A sum of squares for the ionic Hubbard model on an open chain of four sites

The operator cᵢσ removes an electron of spin σ, with nᵢσ = c†ᵢσcᵢσ and nᵢ = nᵢ↑ + nᵢ↓. Summing over both spins, over all sites and over the bonds 1–2, 2–3, 3–4, H = −Σ t(c†ᵢσcⱼσ + h.c.) + Σ U nᵢ↑nᵢ↓ + Σ ε nᵢ. There are N particles. Enclose the lowest eigenvalue E₀ for
  (a) t = 3 on 2–3 and 1 elsewhere; U = 1; ε = 0 on sites 1, 4 and 1 elsewhere; N = 3
  (b) t = 3; U = 4; ε = 0 on sites 1, 4 and −1 elsewhere; N = 3

Bounds are rounded outwards (lower ones down, upper ones up). Unless stated otherwise, percentages come from the rounded numbers as printed.

(a) The aim is to write the energy as a constant plus squares A†A, whose means cannot be negative. H is unchanged by complex conjugation, ↑ ↔ ↓ and the site permutation (1 4)(2 3). Average the ground state over the group that these generate, and write ≃ between operators that then have equal means. Then H ≃ 4n₂↑ − 8c†₁↑c₂↑ − 12c†₂↑c₃↑ + 2n₁↑n₁↓ + 2n₂↑n₂↓. Take
  A₁ = c₁↑ + 7c₂↑ − 10c₃↑ + 5c₄↑ − n₃↓c₃↑
    A₁†A₁ = n₁↑ + 49n₂↑ + 100n₃↑ + 25n₄↑ + 21n₃↑n₃↓ + (7c†₁↑c₂↑ − 10c†₁↑c₃↑ + 5c†₁↑c₄↑ − 70c†₂↑c₃↑ + 35c†₂↑c₄↑ − 50c†₃↑c₄↑ − n₃↓c†₁↑c₃↑ − 7n₃↓c†₂↑c₃↑ − 5n₃↓c†₃↑c₄↑ + h.c.) ≃ 26n₁↑ + 149n₂↑ − 86c†₁↑c₂↑ + 50c†₁↑c₃↑ + 10c†₁↑c₄↑ − 140c†₂↑c₃↑ + 21n₂↑n₂↓ − 10n₂↑c†₁↓c₂↓ − 14n₂↑c†₂↓c₃↓ − 2n₃↑c†₁↓c₃↓
  A₂ = 5c†₁↑ + 8c†₂↑ + 7c†₃↑ + 2c†₄↑ − 2n₂↓c†₂↑
    A₂†A₂ = 142 − 25n₁↑ − 64n₂↑ − 28n₂↓ − 49n₃↑ − 4n₄↑ + 28n₂↑n₂↓ − (40c†₁↑c₂↑ + 35c†₁↑c₃↑ + 10c†₁↑c₄↑ + 56c†₂↑c₃↑ + 16c†₂↑c₄↑ + 14c†₃↑c₄↑ − 10n₂↓c†₁↑c₂↑ − 14n₂↓c†₂↑c₃↑ − 4n₂↓c†₂↑c₄↑ + h.c.) ≃ 142 − 29n₁↑ − 141n₂↑ − 108c†₁↑c₂↑ − 102c†₁↑c₃↑ − 20c†₁↑c₄↑ − 112c†₂↑c₃↑ + 28n₂↑n₂↓ + 20n₂↑c†₁↓c₂↓ + 28n₂↑c†₂↓c₃↓ + 8n₃↑c†₁↓c₃↓
  A₃ = n₂↓ − c†₂↓c₃↓ (a G condition, as squares of one-body operators are called)
    A₃†A₃ = n₂↓ + n₃↓ − n₂↓n₃↓ − (c†₂↓c₃↓ + h.c.) ≃ 2n₂↑ − 2c†₂↑c₃↑ − n₂↑n₃↑
  (Σn − 3) ≃ −3 + 4n₁↑ + 4n₂↑, whose mean is 0
Let W = 4A₁†A₁ + 2A₂†A₂ + 11A₃†A₃ − 12(Σn − 3), and compare it with the energy term by term:
operator | coefficient in W | in 72H
c†₁↑c₂↑ | 4·(−86) + 2·(−108) = −560 | −576
c†₂↑c₃↑ | 4·(−140) + 2·(−112) + 11·(−2) = −806 | −864
n₁↑n₁↓ | 0 | 144
n₂↑n₂↓ | 4·21 + 2·28 = 140 | 144
n₂↑ | 4·149 + 2·(−141) + 11·2 − 12·4 = 288 | 288
n₁↑ | 4·26 + 2·(−29) − 12·4 = −2 | 0
c†₁↑c₃↑ | 4·50 + 2·(−102) = −4 | 0
c†₁↑c₄↑ | 4·10 + 2·(−20) = 0 | 0
n₃↑c†₁↓c₃↓ | 4·(−2) + 2·8 = 8 | 0
n₂↑c†₂↓c₃↓ | 4·(−14) + 2·28 = 0 | 0
n₂↑c†₁↓c₂↓ | 4·(−10) + 2·20 = 0 | 0
n₂↑n₃↑ | 11·(−1) = −11 | 0
1 | 2·142 − 12·(−3) = 320 | 0
So 72H ≃ W − 320 + 2n₁↑ − 16c†₁↑c₂↑ + 4c†₁↑c₃↑ − 58c†₂↑c₃↑ + 144n₁↑n₁↓ + 4n₂↑n₂↓ + 11n₂↑n₃↑ − 8n₃↑c†₁↓c₃↓. As ⟨W⟩ ≥ 0 and products of n's have means in [0, 1] and the other terms in [−½, ½], E₀ ≥ (−320 − 8 − 2 − 29 − 4)/72 = −121/24 ≥ −5.0417.

For an upper bound, take the product (unnormalized; a ket lists its sites' occupations 0, ↑, ↓ or 2, and its own creation operators stand in the order of those sites, ↑ before ↓):
  |↑⟩ on site 1
  5|200⟩ + 6|↑↓0⟩ + 3|↑0↓⟩ − 6|↓↑0⟩ − 3|↓0↑⟩ + 6|020⟩ + 3|0↑↓⟩ − 3|0↓↑⟩ + |002⟩ on sites 2, 3 and 4, with ⟨c†₂↑c₃↑⟩ = ⟨c†₂↓c₃↓⟩ = 15/34, ⟨c†₃↑c₄↑⟩ = ⟨c†₃↓c₄↓⟩ = 39/170, ⟨n₂↑n₂↓⟩ = 5/34, ⟨n₃↑n₃↓⟩ = 18/85, ⟨n₄↑n₄↓⟩ = 1/170, ⟨n₂↑⟩ = ⟨n₂↓⟩ = 7/17, ⟨n₃↑⟩ = ⟨n₃↓⟩ = 81/170
The blocks are created one after another. Between two of them, hopping has mean 0, and densities are independent. This gives −12·(15/34) − 4·(39/170) = −528/85 from the hopping, 5/34 + 18/85 + 1/170 = 31/85 from the interaction and 2·(7/17) + 2·(81/170) = 151/85 from the site terms. So ⟨H⟩ = −346/85 ≤ −4.0705.

Hence −5.0417 ≤ E₀ ≤ −4.0705, a gap of 16% of the energy that the trial state gains by hopping (6.212). Numerically (uncertified) E₀ ≈ −4.6312, so the upper bound has 58% of the slack. Of the unrounded lower bound's slack in the ground state, in shares rounded to add up, the squares in turn hold 5%, 21%, 1%, and the leftover terms 73%.

(b) Average as before. Then H ≃ −4n₂↑ − 24c†₁↑c₂↑ − 12c†₂↑c₃↑ + 8n₁↑n₁↓ + 8n₂↑n₂↓. Take
  A₁ = 10c₁↑ − 11c₂↑ + 5c₃↑ + c₄↑ − 3n₂↓c₂↑
    A₁†A₁ = 100n₁↑ + 121n₂↑ + 25n₃↑ + n₄↑ + 75n₂↑n₂↓ − (110c†₁↑c₂↑ − 50c†₁↑c₃↑ − 10c†₁↑c₄↑ + 55c†₂↑c₃↑ + 11c†₂↑c₄↑ − 5c†₃↑c₄↑ + 30n₂↓c†₁↑c₂↑ + 15n₂↓c†₂↑c₃↑ + 3n₂↓c†₂↑c₄↑ + h.c.) ≃ 101n₁↑ + 146n₂↑ − 210c†₁↑c₂↑ + 78c†₁↑c₃↑ + 20c†₁↑c₄↑ − 110c†₂↑c₃↑ + 75n₂↑n₂↓ − 60n₂↑c†₁↓c₂↓ − 30n₂↑c†₂↓c₃↓ − 6n₃↑c†₁↓c₃↓
  A₂ = 5c†₁↑ + 7c†₂↑ + 5c†₃↑ + 2c†₄↑ − 3n₂↓c†₂↑
    A₂†A₂ = 103 − 25n₁↑ − 49n₂↑ − 33n₂↓ − 25n₃↑ − 4n₄↑ + 33n₂↑n₂↓ − (35c†₁↑c₂↑ + 25c†₁↑c₃↑ + 10c†₁↑c₄↑ + 35c†₂↑c₃↑ + 14c†₂↑c₄↑ + 10c†₃↑c₄↑ − 15n₂↓c†₁↑c₂↑ − 15n₂↓c†₂↑c₃↑ − 6n₂↓c†₂↑c₄↑ + h.c.) ≃ 103 − 29n₁↑ − 107n₂↑ − 90c†₁↑c₂↑ − 78c†₁↑c₃↑ − 20c†₁↑c₄↑ − 70c†₂↑c₃↑ + 33n₂↑n₂↓ + 30n₂↑c†₁↓c₂↓ + 30n₂↑c†₂↓c₃↓ + 12n₃↑c†₁↓c₃↓
  A₃ = 3n₁↑ − 2n₂↓ − 3c†₁↑c₂↑ − c†₂↑c₁↑ + 5c†₂↓c₁↓ + 10n₁↑n₁↓
    A₃†A₃ = 10n₁↑ + 25n₁↓ + 9n₂↑ + 4n₂↓ + 160n₁↑n₁↓ − 10n₁↑n₂↑ − 12n₁↑n₂↓ − 25n₁↓n₂↓ − 40n₁↑n₁↓n₂↓ − (9c†₁↑c₂↑ + 10c†₁↓c₂↓ − 15n₁↑c†₁↓c₂↓ + 30n₁↓c†₁↑c₂↑ − 8n₂↓c†₁↑c₂↑ + 15c†₁↑c†₁↓c₂↓c₂↑ − 5c†₁↑c†₂↓c₂↑c₁↓ + h.c.) ≃ 35n₁↑ + 13n₂↑ − 38c†₁↑c₂↑ + 160n₁↑n₁↓ − 35n₁↑n₂↑ − 12n₁↑n₂↓ − 30n₁↑c†₁↓c₂↓ + 16n₂↑c†₁↓c₂↓ − 30c†₁↑c†₁↓c₂↓c₂↑ + 10c†₁↑c†₂↓c₂↑c₁↓ − 40n₁↑n₁↓n₂↑
  A₄ = 5c†₃↑c†₃↓ + 2c†₃↑c†₄↓ − 3c†₃↓c†₄↑ + 3c†₄↑c†₄↓ (a Q condition, as squares of pairs c†c† are called)
    A₄†A₄ = 47 − 29n₃↑ − 34n₃↓ − 18n₄↑ − 13n₄↓ + 25n₃↑n₃↓ + 4n₃↑n₄↓ + 9n₃↓n₄↑ + 9n₄↑n₄↓ − (21c†₃↑c₄↑ + 19c†₃↓c₄↓ − 10n₃↑c†₃↓c₄↓ − 15n₃↓c†₃↑c₄↑ − 9n₄↑c†₃↓c₄↓ − 6n₄↓c†₃↑c₄↑ − 15c†₃↑c†₃↓c₄↓c₄↑ + 6c†₃↑c†₄↓c₄↑c₃↓ + h.c.) ≃ 47 − 31n₁↑ − 63n₂↑ − 80c†₁↑c₂↑ + 9n₁↑n₁↓ + 13n₁↑n₂↓ + 25n₂↑n₂↓ + 30n₁↑c†₁↓c₂↓ + 50n₂↑c†₁↓c₂↓ + 30c†₁↑c†₁↓c₂↓c₂↑ − 12c†₁↑c†₂↓c₂↑c₁↓
  (Σn − 3) ≃ −3 + 4n₁↑ + 4n₂↑, whose mean is 0
Let W = 2A₁†A₁ + 2A₂†A₂ + A₃†A₃ + A₄†A₄ − 38(Σn − 3):
operator | in W | in 30H
c†₁↑c₂↑ | 2·(−210) + 2·(−90) − 38 − 80 = −718 | −720
c†₂↑c₃↑ | 2·(−110) + 2·(−70) = −360 | −360
n₁↑n₁↓ | 160 + 9 = 169 | 240
n₂↑n₂↓ | 2·75 + 2·33 + 25 = 241 | 240
n₂↑ | 2·146 + 2·(−107) + 13 − 63 − 38·4 = −124 | −120
n₁↑ | 2·101 + 2·(−29) + 35 − 31 − 38·4 = −4 | 0
c†₁↑c₃↑ | 2·78 + 2·(−78) = 0 | 0
c†₁↑c₄↑ | 2·20 + 2·(−20) = 0 | 0
n₂↑c†₁↓c₂↓ | 2·(−60) + 2·30 + 16 + 50 = 6 | 0
n₂↑c†₂↓c₃↓ | 2·(−30) + 2·30 = 0 | 0
n₃↑c†₁↓c₃↓ | 2·(−6) + 2·12 = 12 | 0
n₁↑n₂↓ | −12 + 13 = 1 | 0
n₁↑c†₁↓c₂↓ | −30 + 30 = 0 | 0
n₁↑n₁↓n₂↑ | −40 | 0
n₁↑n₂↑ | −35 | 0
c†₁↑c†₁↓c₂↓c₂↑ | −30 + 30 = 0 | 0
c†₁↑c†₂↓c₂↑c₁↓ | 10 − 12 = −2 | 0
1 | 2·103 + 47 − 38·(−3) = 367 | 0
So 30H ≃ W − 367 + 4n₁↑ + 4n₂↑ − 2c†₁↑c₂↑ + 71n₁↑n₁↓ + 35n₁↑n₂↑ − n₁↑n₂↓ − n₂↑n₂↓ − 6n₂↑c†₁↓c₂↓ − 12n₃↑c†₁↓c₃↓ + 2c†₁↑c†₂↓c₂↑c₁↓ + 40n₁↑n₁↓n₂↑. Thus E₀ ≥ (−367 − 1 − 1 − 1 − 3 − 6 − 1)/30 = −38/3 ≥ −12.6667.

For an upper bound, take the state:
  2|↑↓↑0⟩ + 2|↑↓0↑⟩ − 2|↑020⟩ − |↑0↑↓⟩ + 2|↑0↓↑⟩ − |↓↑↑0⟩ − |↓↑0↑⟩ + 2|02↑0⟩ + 2|020↑⟩ − 2|0↑20⟩ − |0↑↑↓⟩ + 2|0↑↓↑⟩ on sites 1, 2, 3 and 4, with ⟨c†₁↑c₂↑⟩ = ⟨c†₃↑c₄↑⟩ = 17/36, ⟨c†₁↓c₂↓⟩ = ⟨c†₃↓c₄↓⟩ = 1/9, ⟨c†₂↑c₃↑⟩ = ⟨n₁↑n₁↓⟩ = ⟨n₄↑n₄↓⟩ = 0, ⟨c†₂↓c₃↓⟩ = ⟨n₂↓⟩ = ⟨n₃↓⟩ = 4/9, ⟨n₂↑n₂↓⟩ = ⟨n₃↑n₃↓⟩ = 2/9, ⟨n₂↑⟩ = ⟨n₃↑⟩ = 19/36
This gives −12·(17/36) − 12·(1/9) − 6·(4/9) = −29/3 from the hopping, 8·(2/9) = 16/9 from the interaction and −2·(19/36) − 2·(4/9) = −35/18 from the site terms. So ⟨H⟩ = −59/6 ≤ −9.8333.

Hence −12.6667 ≤ E₀ ≤ −9.8333, a gap of 29% of the energy that the trial state gains by hopping (9.667). Numerically E₀ ≈ −11.5441, so the upper bound has 60% of the slack. The squares hold 7%, 21%, 14%, 7%, and the leftover terms 51%.